Handy–Bessis bounds for the potential 0.5x³ + 4x on x > 0

A particle is held in x > 0 by a hard wall, where ψ = 0. It has H = p² + V, with V = 0.5x³ + 4x and ħ = 2m = 1. Bound the lowest level, E₀.

Bounds, including derived ones, are rounded outwards (lower ones down, upper ones up). Widths and widening factors come from the printed numbers.

The lowest state has no node, so μₜ = ∫xᵗψ dx are the moments of a positive measure. For a test function h, (H − E)h = R with
  R = −h″ + (0.5x³ + 4x − E)h.
At E = E₀, ∫Rψ dx = −σh(0), where σ = |ψ′| at x = 0. Taking h = xᵗ gives
  0.5μₜ₊₃ + 4μₜ₊₁ − Eμₜ − t(t − 1)μₜ₋₂ + σδₜ₀ = 0
With μ₀ = 1, in terms of E, μ₁, μ₂ and μ₃,
  σ = E − 4μ₁ − 0.5μ₃
  μ₄ = 2Eμ₁ − 8μ₂
  μ₅ = 4 + 2Eμ₂ − 8μ₃
  μ₆ = 12μ₁ − 16Eμ₁ + 64μ₂ + 2Eμ₃

Their Hankel matrix must be positive, also when weighted by x. For instance,
  μ₂μ₄ − μ₃² = 2Eμ₁μ₂ − 8μ₂² − μ₃² ≥ 0
  μ₃μ₅ − μ₄² = 4μ₃ − 4E²μ₁² + 32Eμ₁μ₂ − 64μ₂² + 2Eμ₂μ₃ − 8μ₃² ≥ 0
Where that fails, some h has R > 0 and is not negative at a wall, which the integral above forbids at E₀. At E = 5.3,
  h = x³ − 4x² + 4.4x + 0.1
  h″ = 6x − 8
  R = 0.5x⁶ − 2x⁵ + 6.2x⁴ − 21.25x³ + 38.8x² − 28.92x + 7.47
R is positive for x > 0, with minimum 0.14 at x ≈ 0.652. As h > 0 too, the local energy E + R/h exceeds E, and E₀ > 5.3 (Barta).
At E = 7.6,
  h = x⁵ − 6x⁴ + 11x³ − 2.7x² − 6.4x + 0.04
  h″ = 20x³ − 72x² + 66x − 5.4
  R = 0.5x⁸ − 3x⁷ + 9.5x⁶ − 32.95x⁵ + 86.4x⁴ − 114.38x³ + 66.92x² − 17.2x + 5.096
R is positive for x > 0, with minimum 0.054 at x ≈ 1.26. Here h(0) = 0.04, and h changes sign at x ≈ 0.00623 and 1.85. Kept only where h < 0, so that hR < 0, the test function is a trial state of energy below E, so E₀ < 7.6.
The table has the best bounds found as more moments are used, each with an exactly checked h. Diagonalization guides the search for E. The interval's width is relative to the first excitation energy, E₁ − E₀ ≈ 6.39.

moments up to | matrix size | E₀ | width | seconds
x⁴ | 3 | ≥ −0.1 | — | 0.04
x⁶ | 4 | ≥ 5.6 | — | 0.05
x⁸ | 5 | [5.6, 7.3] | 0.27 | 0.04
x¹⁰ | 6 | [6.38, 6.64] | 0.041 | 0.06
x¹² | 7 | [6.5120, 6.553] | 0.0064 | 0.07
x¹⁴ | 8 | [6.5120, 6.5182] | 9.7×10⁻⁴ | 0.08
x¹⁶ | 9 | [6.51664, 6.51722] | 9.1×10⁻⁵ | 0.1
x²⁰ | 11 | [6.516855, 6.5168631] | 1.3×10⁻⁶ | 0.1
x²⁴ | 13 | [6.51686128, 6.51686146] | 2.8×10⁻⁸ | 0.2

With moments up to x¹⁰: leaving out the matrix weighted by x widens the interval to [6.28, 6.64], by a factor of 1.4. Any positive factor may multiply both the measure and the test function, which changes the recursion. With moments up to x¹⁰, and factors scaled to the diagonalized state's size:

factor | E₀ | width
exp(−0.7x) | [6.499, 6.66] | 0.025
exp(−2x) | [6.470, 6.532] | 0.0097
exp(−4x) | [6.43, 6.530] | 0.016
exp(−0.3x²) | [6.510, 6.531] | 0.0033
exp(−x²) | [6.5140, 6.5185] | 7.0×10⁻⁴
exp(−2x²) | ≤ 6.84 | —

With the factor exp(−x²),
  R = −h″ + 4xh′ + (0.5x³ − 4x² + 4x + 2 − E)h
  0.5μₜ₊₃ − 4μₜ₊₂ + 4μₜ₊₁ + [2(2t + 1) − E]μₜ − t(t − 1)μₜ₋₂ + σδₜ₀ = 0
At E = 6.513,
  h = x⁷ + 100x⁶ − 380x⁵ + 930x⁴ − 184x³ − 34x² + 3954.4x + 0.01
  h′ = 7x⁶ + 600x⁵ − 1900x⁴ + 3720x³ − 552x² − 68x + 3954.4
  h″ = 42x⁵ + 3000x⁴ − 7600x³ + 11160x² − 1104x − 68
  R = 0.5x¹⁰ + 46x⁹ − 586x⁸ + 2408.487x⁷ − 3383.3x⁶ − 1488.06x⁵ + 9060.11x⁴ − 9731.203x³ + 4539.002x² − 924.5672x + 67.95487
R is positive for x > 0, with minimum 0.060 at x ≈ 0.758. Also h > 0, so E₀ > 6.513.
At E = 6.56,
  h = x⁵ − 7x⁴ + 2x³ − x² − 41x + 0.03
  h′ = 5x⁴ − 28x³ + 6x² − 2x − 41
  h″ = 20x³ − 84x² + 12x − 2
  R = 0.5x⁸ − 7.5x⁷ + 33x⁶ − 21.06x⁵ − 88.58x⁴ + 154.895x³ − 83.56x² + 11.08x + 1.8632
R is positive for x > 0, with minimum 0.087 at x ≈ 0.560. Here h(0) = 0.03, and h changes sign at x ≈ 7.32×10⁻⁴ and 6.86, so E₀ < 6.56.

moments up to | E₀ with this factor | width | seconds
x⁴ | ≥ −11.8 | — | 0.03
x⁶ | [−0.4, 7.1] | 1.2 | 0.05
x⁸ | [6.05, 6.545] | 0.077 | 0.04
x¹⁰ | [6.5140, 6.5185] | 7.0×10⁻⁴ | 0.04
x¹² | [6.51664, 6.51692] | 4.4×10⁻⁵ | 0.05
x¹⁴ | [6.516854, 6.51686192] | 1.2×10⁻⁶ | 0.07
x¹⁶ | [6.51686109, 6.51686192] | 1.3×10⁻⁷ | 0.08

Together, these bounds put E₀ in [6.51686128, 6.51686146]. E₀ is concave in the coefficient of x³ in V, with slope ⟨x³⟩. The same method gives E₀ ≥ 6.4092462 at 0.4 and E₀ ≥ 6.6188625 at 0.6. The chords to E₀ ≤ 6.51686146 at 0.5 put ⟨x³⟩ in [1.020, 1.077], and diagonalization gives 1.047.

Let E* be the lowest level for V = 0.5x³ + 2x. With test functions exp(−x²) h,
  R = −h″ + 4xh′ + (0.5x³ − 4x² + 2x + 2 − E)h
  0.5μₜ₊₃ − 4μₜ₊₂ + 2μₜ₊₁ + [2(2t + 1) − E]μₜ − t(t − 1)μₜ₋₂ + σδₜ₀ = 0
  σ = −2 + E − 2μ₁ + 4μ₂ − 0.5μ₃
  μ₄ = −12μ₁ + 2Eμ₁ − 4μ₂ + 8μ₃
  μ₅ = 4 − 96μ₁ + 16Eμ₁ − 52μ₂ + 2Eμ₂ + 60μ₃
At E = 4.57,
  h = x⁷ − 6x⁶ + 15.6x⁵ − 20x⁴ + 17x³ − 6.4x² + 8.3x + 0.01
  h′ = 7x⁶ − 36x⁵ + 78x⁴ − 80x³ + 51x² − 12.8x + 8.3
  h″ = 42x⁵ − 180x⁴ + 312x³ − 240x² + 102x − 12.8
  R = 0.5x¹⁰ − 7x⁹ + 33.8x⁸ − 58.97x⁷ − 8.88x⁶ + 118.708x⁵ − 24.85x⁴ − 197.685x³ + 221.808x² − 90.111x + 12.7743
R is positive for x > 0, with minimum 0.031 at x ≈ 0.412. Also h > 0, so E* > 4.57.
At E = 4.85,
  h = x⁵ − 7x⁴ − 3x² − 24x + 0.1
  h′ = 5x⁴ − 28x³ − 6x − 24
  h″ = 20x³ − 84x² − 6
  R = 0.5x⁸ − 7.5x⁷ + 30x⁶ + 1.65x⁵ − 92.05x⁴ + 70.05x³ + 20.15x² − 27.4x + 5.715
R is positive for x > 0, with minimum 0.23 at x ≈ 0.389. Here h(0) = 0.1, and h changes sign at x ≈ 0.00416 and 7.13, so E* < 4.85.
Moments up to x¹⁶ put E* in [4.6862952, 4.68629618], and E* − E₀ in [−1.83056626, −1.83056510].